The order of levels in a quartic-plus-sextic potential in two dimensions

(a) A particle in two dimensions has H = −∇² + V with V = r⁶/4 − r⁴/4 (ħ²/2m = 1). Let E(n, ℓ) be the level with n radial nodes and angular momentum ℓ ≥ 0. Place E(1, 0) among the nodeless levels E(0, ℓ).
(b) As in (a), with V = r⁶/4 − r⁴.

Bounds are rounded outwards (lower ones down, upper ones up). Percentages come from the rounded numbers as printed.

(a) Sector ℓ = 0. Here ∇²ψ = ψ″ + ψ′/r, with weight r. The harmonic potential V₀ = 9r²/4 has levels eₙ = (3/2)(4n + 2). Since
  V − V₀ + 29/8 = r⁶/4 − r⁴/4 − 9r²/4 + 29/8 = (r² − 2)²(r²/4 + 5/8) + (1/8)(r² − 3)² ≥ 0
min–max gives E(1, 0) ≥ 9 − 29/8 = 43/8.

Take φ = e^(−r²) and the orthogonal χ = (r² − 1/2)φ. Matrix elements are taken as (g, Hh) = ∫(g′h′ + Vgh). Averaging over the normalized φ², ⟨rⁿ⁺²⟩/⟨rⁿ⟩ = (n + 2)/4, so ⟨r²⟩ = 1/2, ⟨r⁴⟩ = 1/2, ⟨r⁶⟩ = 3/4, ⟨r⁸⟩ = 3/2 and ⟨r¹⁰⟩ = 15/4. Then
  (φ, Hφ) = ⟨r⁶/4 − r⁴/4 + 4r²⟩ = 3/16 − 1/8 + 2 = 33/16
  (φ, Hχ) = ⟨r⁸/4 − 3r⁶/8 + 33r⁴/8 − 6r²⟩ = 3/8 − 9/32 + 33/16 − 3 = −27/32
  (χ, Hχ) = ⟨r¹⁰/4 − r⁸/2 + 69r⁶/16 − 193r⁴/16 + 9r²⟩ = 15/16 − 3/4 + 207/64 − 193/32 + 9/2 = 121/64
  ‖χ‖² = ⟨r⁴ − r² + 1/4⟩ = 1/2 − 1/2 + 1/4 = 1/4
The Ritz values solve (E − 33/16)(E − 121/16) = 729/256, so E(0, 0) ≤ 77/16 − √((11/4)² + 729/256) = 77/16 − √2665/16 < 1.59 and E(1, 0) ≤ 77/16 + √((11/4)² + 729/256) = 77/16 + √2665/16 < 8.04.

Sector ℓ = 1, where ψ = rf(r) times a harmonic and the weight is r³. The state f = e^(−ar²/2) has ⟨rⁿ⁺²⟩/⟨rⁿ⟩ = (n + 4)/(2a), and kinetic energy 2a. So ⟨H⟩ = 2a + 6/a³ − 3/(2a²), which has a minimum near a = 1.60, and a = 3/2 gives E(0, 1) ≤ 3 + 16/9 − 2/3 = 37/9 < 4.12.

Sector ℓ = 3, where ψ = r³f(r) times a harmonic and the weight is r⁷. Here H ≥ inf U with U = V + div W − W² and div W = W′ + 7W/r. For W = 3r/2,
  div W = 12 and W² = 9r²/4
  U = r⁶/4 − r⁴/4 − 9r²/4 + 12
  U − 67/8 = r⁶/4 − r⁴/4 − 9r²/4 + 29/8 = (r² − 2)²(r²/4 + 5/8) + (1/8)(r² − 3)² ≥ 0
so E(0, 3) ≥ 67/8 > 8.37.

So E(0, 1) < E(1, 0) < E(0, 3), with 5.37 ≤ E(1, 0) ≤ 8.04, a width of 44% of its numerical height above E(0, 0). These bounds don't place E(0, 2). Numerically (uncertified), E(1, 0) ≈ 7.597, E(0, 0) ≈ 1.563, E(0, 1) ≈ 3.877, E(0, 2) ≈ 6.779 and E(0, 3) ≈ 10.179.

(b) Sector ℓ = 0. Here ∇²ψ = ψ″ + ψ′/r, with weight r. Let ξ = P exp(−∫W dr) have one node. States that vanish at ξ's node form a subspace of codimension one, on which Barta's argument works on each side, so E(1, 0) ≥ inf U with U = Hξ/ξ = V + div W − W² + (2WP′ − ∇²P)/P and div W = W′ + W/r. W is chosen to cancel the pole, and primes mean d/dr. Take P = r² − 4/3 and W = 3r³/10 + 7r/20. Then
  2WP′ − ∇²P = 6r⁴/5 + 7r²/5 − 4 = (6r²/5 + 3)(r² − 4/3)
  V + div W − W² = 4r⁶/25 − 121r⁴/100 + 431r²/400 + 7/10
  U = 4r⁶/25 − 121r⁴/100 + 911r²/400 + 37/10
  U − 91/25 = 4r⁶/25 − 121r⁴/100 + 911r²/400 + 3/50 = (4/25)r²(r² − 19/5)² + (3/500)(r² − 3)² + 31r²/10000 + 3/500 ≥ 0
so E(1, 0) ≥ 91/25 = 3.64.

Take φ = e^(−3r²/4) and the orthogonal χ = (r² − 2/3)φ. Averaging over the normalized φ², ⟨rⁿ⁺²⟩/⟨rⁿ⟩ = (n + 2)/3, so ⟨r²⟩ = 2/3, ⟨r⁴⟩ = 8/9, ⟨r⁶⟩ = 16/9, ⟨r⁸⟩ = 128/27 and ⟨r¹⁰⟩ = 1280/81. Then
  (φ, Hφ) = ⟨r⁶/4 − r⁴ + 9r²/4⟩ = 4/9 − 8/9 + 3/2 = 19/18
  (φ, Hχ) = ⟨r⁸/4 − 7r⁶/6 + 35r⁴/12 − 9r²/2⟩ = 32/27 − 56/27 + 70/27 − 3 = −35/27
  (χ, Hχ) = ⟨r¹⁰/4 − 4r⁸/3 + 133r⁶/36 − 85r⁴/9 + 9r²⟩ = 320/81 − 512/81 + 532/81 − 680/81 + 6 = 146/81
  ‖χ‖² = ⟨r⁴ − 4r²/3 + 4/9⟩ = 8/9 − 8/9 + 4/9 = 4/9
The Ritz values solve (E − 19/18)(E − 73/18) = 1225/324, so E(0, 0) ≤ 23/9 − √((3/2)² + 1225/324) = 23/9 − √1954/18 < 0.100 and E(1, 0) ≤ 23/9 + √((3/2)² + 1225/324) = 23/9 + √1954/18 < 5.012.

Sector ℓ = 2, where ψ = r²f(r) times a harmonic and the weight is r⁵. The state f = e^(−ar²/2) has ⟨rⁿ⁺²⟩/⟨rⁿ⟩ = (n + 6)/(2a), and kinetic energy 3a. So ⟨H⟩ = 3a + 15/a³ − 12/a², which has a minimum near a = 1.40, and a = 4/3 gives E(0, 2) ≤ 4 + 405/64 − 27/4 = 229/64 < 3.579.

Sector ℓ = 3, where ψ = r³f(r) times a harmonic and the weight is r⁷. Here H ≥ inf U with U = V + div W − W² and div W = W′ + 7W/r. For W = 39r³/100 + 9/(20r),
  div W = 39r²/10 + 27/(10r²) and W² = 1521r⁶/10000 + 351r²/1000 + 81/(400r²)
  U = 979r⁶/10000 − r⁴ + 3549r²/1000 + 999/(400r²)
  r²(U − 101/20) = 979r⁸/10000 − r⁶ + 3549r⁴/1000 − 101r²/20 + 999/400 = (979/10000)(r⁴ − 5000r²/979 + 5)² + (1/80)(r² − 2)² + 1517r⁴/391600 ≥ 0
so E(0, 3) ≥ 101/20 = 5.05.

So E(0, 2) < E(1, 0) < E(0, 3), with 3.640 ≤ E(1, 0) ≤ 5.012, a width of 32% of its numerical height above E(0, 0). Numerically (uncertified), E(1, 0) ≈ 4.2123, E(0, 0) ≈ −0.0711, E(0, 2) ≈ 2.8364 and E(0, 3) ≈ 5.1711.